An organic radical with 9 nuclei, in a field

An electron spin 1/2 has H = 50 Sᶻ + Σ A S·I (model values, MHz) with 4 × ¹H (I = 1/2, A = 15), 3 × ²H (I = 1, A = 5) and 2 × ²H (I = 1, A = 3). Bound the lowest energy E at M = Sᶻ + Σ Iᶻ = −9/2, 1/2 and 5/2.

Bounds are rounded outwards (lower ones down, upper ones up), and the pieces' minima and the coefficients in Hψ/ψ are rounded down. Gains and percentages come from the printed bounds.

A star of bonds has no sign problem, so by Perron–Frobenius each group's total spin K is maximal in the lowest state, K = (2, 3, 2). Give each a piece A S·K + βSᶻ − μm, with m = Sᶻ + Kᶻ. These sum to H − μM if Σβ = 50 + 2μ, and then E ≥ μM + the sum of their minima. Their lower Breit–Rabi levels are −A/4 − μm − ½√(A²(K+½)² + 2Aβm + β²), or AK/2 ± β/2 − μm in the stretched states m = ±(K+½). With μ = 0, β = (33, 10, 7) gives E ≥ −35.295 − 14.059 − 7.236 = −56.59 at every M.

Barta's bound is E ≥ min Hψ/ψ for any ψ > 0, with the off-diagonal elements made negative. View a group as 2K qubits with n up, and take ψ = Π zⁿ. To the diagonal energy, flip-flops add −Σ|A|z(2K − n)/2 with the electron up, and −Σ|A|n/(2z) with it down.

M = −9/2. The basis state Sᶻ = −1/2, Kᶻ = (1, −3, −2) gives E ≤ −(50 + 15×1 − 5×3 − 3×2)/2 = −22. With μ = −4 the minima are:
  A = 15, β = 19.8, at m = −1/2: −3.75 − 2 − ½√(37.5² − 297 + 19.8²) ≥ −25.124
  A = 5, β = 16.6, at m = −5/2: −1.25 − 10 − ½√(17.5² − 415 + 16.6²) ≥ −17.708
  A = 3, β = 5.6, at m = −5/2 (stretched): 3 − 2.8 − 10 ≥ −9.800
So E ≥ −25.124 − 17.708 − 9.800 + 18 = −34.632. With z = (1.28, 0.23, 0.126), Hψ/ψ is at least:
  electron up, Σn = 2: −43.106 + 17.1n₁ + 3.075n₂ + 1.689n₃, least at (0, 0, 2): −39.728
  electron down, Σn = 3: 0.5 − 13.36n₁ − 13.37n₂ − 13.405n₃, least at (0, 0, 3): −39.715
So E ≥ −39.728 by Barta. Diagonalizing 16 states certifies [−31.3847, −31.3846], with ⟨Kᶻ⟩ ≈ (0.34, −2.63, −1.92).

M = 1/2. The basis state Sᶻ = −1/2, Kᶻ = (2, 1, −2) gives E ≤ −(50 + 15×2 + 5×1 − 3×2)/2 = −39.5. With μ = −2 the minima are:
  A = 15, β = 12, at m = 3/2: −3.75 + 3 − ½√(37.5² + 540 + 12²) ≥ −23.610
  A = 5, β = 23, at m = −1/2: −1.25 − 1 − ½√(17.5² − 115 + 23²) ≥ −15.669
  A = 3, β = 11, at m = −3/2: −0.75 − 3 − ½√(7.5² − 99 + 11²) ≥ −8.173
So E ≥ −23.610 − 15.669 − 8.173 − 1 = −48.452. With z = (1.9, 2.2, 1), Hψ/ψ is at least:
  electron up, Σn = 7: −96.5 + 21.75n₁ + 8n₂ + 3n₃, least at (0, 3, 4): −60.5
  electron down, Σn = 8: 0.5 − 11.448n₁ − 3.637n₂ − 3n₃, least at (4, 4, 0): −59.84
So E ≥ −60.5 by Barta. Diagonalizing 45 states certifies [−44.531, −44.530], with ⟨Kᶻ⟩ ≈ (1.66, 0.75, −1.49).

M = 5/2. The basis state Sᶻ = −1/2, Kᶻ = (2, 3, −2) gives E ≤ −(50 + 15×2 + 5×3 − 3×2)/2 = −44.5. With μ = −1.6 the minima are:
  A = 15, β = 17, at m = 3/2: −3.75 + 2.4 − ½√(37.5² + 765 + 17²) ≥ −26.151
  A = 5, β = 18, at m = 1/2: −1.25 + 0.8 − ½√(17.5² + 90 + 18²) ≥ −13.869
  A = 3, β = 11.8, at m = −1/2: −0.75 − 0.8 − ½√(7.5² − 35.4 + 11.8²) ≥ −7.877
So E ≥ −26.151 − 13.869 − 7.877 − 4 = −51.897. With z = (2.2, 5.4, 1), Hψ/ψ is at least:
  electron up, Σn = 9: −153.5 + 24n₁ + 16n₂ + 3n₃, least at (0, 5, 4): −61.5
  electron down, Σn = 10: 0.5 − 10.91n₁ − 2.963n₂ − 3n₃, least at (4, 2, 4): −61.066
So E ≥ −61.5 by Barta. Diagonalizing 34 states certifies [−47.986, −47.985], with ⟨Kᶻ⟩ ≈ (1.84, 2.26, −1.15).

Each bound's distance from the upper end of E's enclosure, relative to that end's gain below the basis state. The last two bounds optimize a log ψ that is quadratic in the n's:
M | gain | pieces | Barta | quadratic, lower | quadratic, upper
−9/2 | 9.3846 | 35% | 89% | −31.417 (0.35%) | −31.3833 (0.014%)
1/2 | 5.03 | 78% | 317% | −45.58 (21%) | −44.485 (0.89%)
5/2 | 3.485 | 112% | 388% | −48.93 (27%) | −47.952 (0.95%)